Delsarte–Yudin bounds for 28 particles on the sphere S³ with the double-Gaussian potential exp(−1.5r²) − 0.5 exp(−4.5r²)

N = 28 classical particles lie on the unit sphere in ℝ⁴, and r is the chord between two. The energy E sums exp(−1.5r²) − 0.5 exp(−4.5r²) over all 378 pairs, and E₀ is its minimum. Particles may coincide.

Bounds are rounded outwards (lower ones down, upper ones up). Gaps and the slack on the trial come from the printed bounds, and shares of the slack are rounded so that they add up.

Write exp(−1.5r²) − 0.5 exp(−4.5r²) as f(t), with t = x·y = 1 − r²/2. The zonal polynomials of S³ are P₁ = t, P₂ = (4t² − 1)/3, P₃ = 2t³ − t, P₄ = (16t⁴ − 12t² + 1)/5, P₅ = (16t⁵ − 16t³ + 3t)/3, … By the addition theorem, each structure factor S_k = 1 + (1/14) Σ_pairs P_k(t) is a sum of squares. For h = Σ c_k P_k,
E = 392 c₀ − 14 h(1) + Σ_pairs (f − h) + 14 Σ_(k≥1) c_k S_k,
so E₀ ≥ 392 c₀ − 14 h(1) if h ≤ f and c₁, c₂, … ≥ 0. Numerically f = 0.117 + 0.251 P₁ + 0.207 P₂ + 0.0779 P₃ − 0.0140 P₄ − 0.0446 P₅ − 0.0405 P₆ + … The negative P₄ term rules out h = f.

Linear programs find h, and interval arithmetic proves h ≤ f. The dual optimum (uncertified) gives a particle w partners at each contact point t, and its first negative S_k shows the least degree worth trying next.
degree | t (w) with w ≥ 0.01 | f(t) | lower bound | next S_k ≤ −0.002 (k ≤ 20) | seconds
1 | −0.037 (27) | 0.045 | 16.8 | S₂ = −8.0 | 0.07
2 | −1 (5.2), 0.192 (21.8) | 0.002, 0.088 | 27.13 | S₃ = −8.1 | 0.06
3 | −0.79 (6.1), 0.098 (18.9), 1 (2) | 0.005, 0.067, 0.5 | 31.980 | S₆ = −0.52 | 0.05
6 | −1 (0.36), −0.767 (5.9), 0.1 (18.8), 1 (2) | 0.002, 0.005, 0.067, 0.5 | 31.994 | – | 0.05

The best of 300 descents puts the particles on 12 sites, to within r = 0.02: 4 sites holding 3 and 8 sites holding 2. Pairs of sites lie at t = −0.879 (×4), −0.677 (×4), −0.581 (×12), −0.319 (×6), 0.095 (×6), 0.214 (×12), 0.243 (×4), 0.250 (×6), 0.318 (×12). Its S_k start 0.016, 0.012, 0.11, 2.7, 5.2, 2.6. Its verified energy gives 31.994 ≤ E₀ ≤ 32.751. Random positions average 44.26, so the correlation energy (the amount that the upper bound saves) is 11.51. Relative to the correlation energy, the gap is 139% at degree 1, 49% at 2, 6.7% at 3 and 6.6% at 6.

A short certificate is exactly
h = 0.09939 + 0.2035 P₁ + 0.1506 P₂ + 0.0465 P₃,
with h ≤ f proved on 10 subintervals. It has h(1) = 0.49999 against f(1) = 0.5, so E₀ ≥ 31.961. Its slack on the trial is 0.790. From unrounded values, the S_k supply 18.3% of that, including S₁ (5.8%), S₂ (3.3%) and S₃ (9.2%). The table shares out the rest, assigning the trial's pairs to the nearest local minimum of f − h.
t | P₁, P₂, P₃ | f | h | pairs | share of slack
−0.791 | −0.791, 0.501, −0.199 | 0.00464 | 0.00461 | 112 | 13.0%
0.098 | 0.098, −0.321, −0.096 | 0.06665 | 0.06659 | 246 | 68.7%
1 | 1, 1, 1 | 0.50000 | 0.49999 | 20 | under 0.1%

The same h gives E₀ ≥ 0.049695N² − 0.249995N for every N.
N | lower | trial's sites × occupancy | upper
26 | 27.093 | 2×3 + 10×2 | 27.769
27 | 29.477 | 3×3 + 9×2 | 30.247
28 | 31.961 | 4×3 + 8×2 | 32.751
29 | 34.543 | 5×3 + 7×2 | 35.375
30 | 37.225 | 6×3 + 6×2 | 38.136

Must particles come close? If all pairs have r ≥ r₀, h ≤ f is only needed there, and degree 20 gives E ≥ 32.075 for r₀ = 0.05, E ≥ 32.307 for r₀ = 0.1 and E ≥ 33.104 for r₀ = 0.2. The last exceeds the upper bound, so every ground state has a pair with r < 0.2.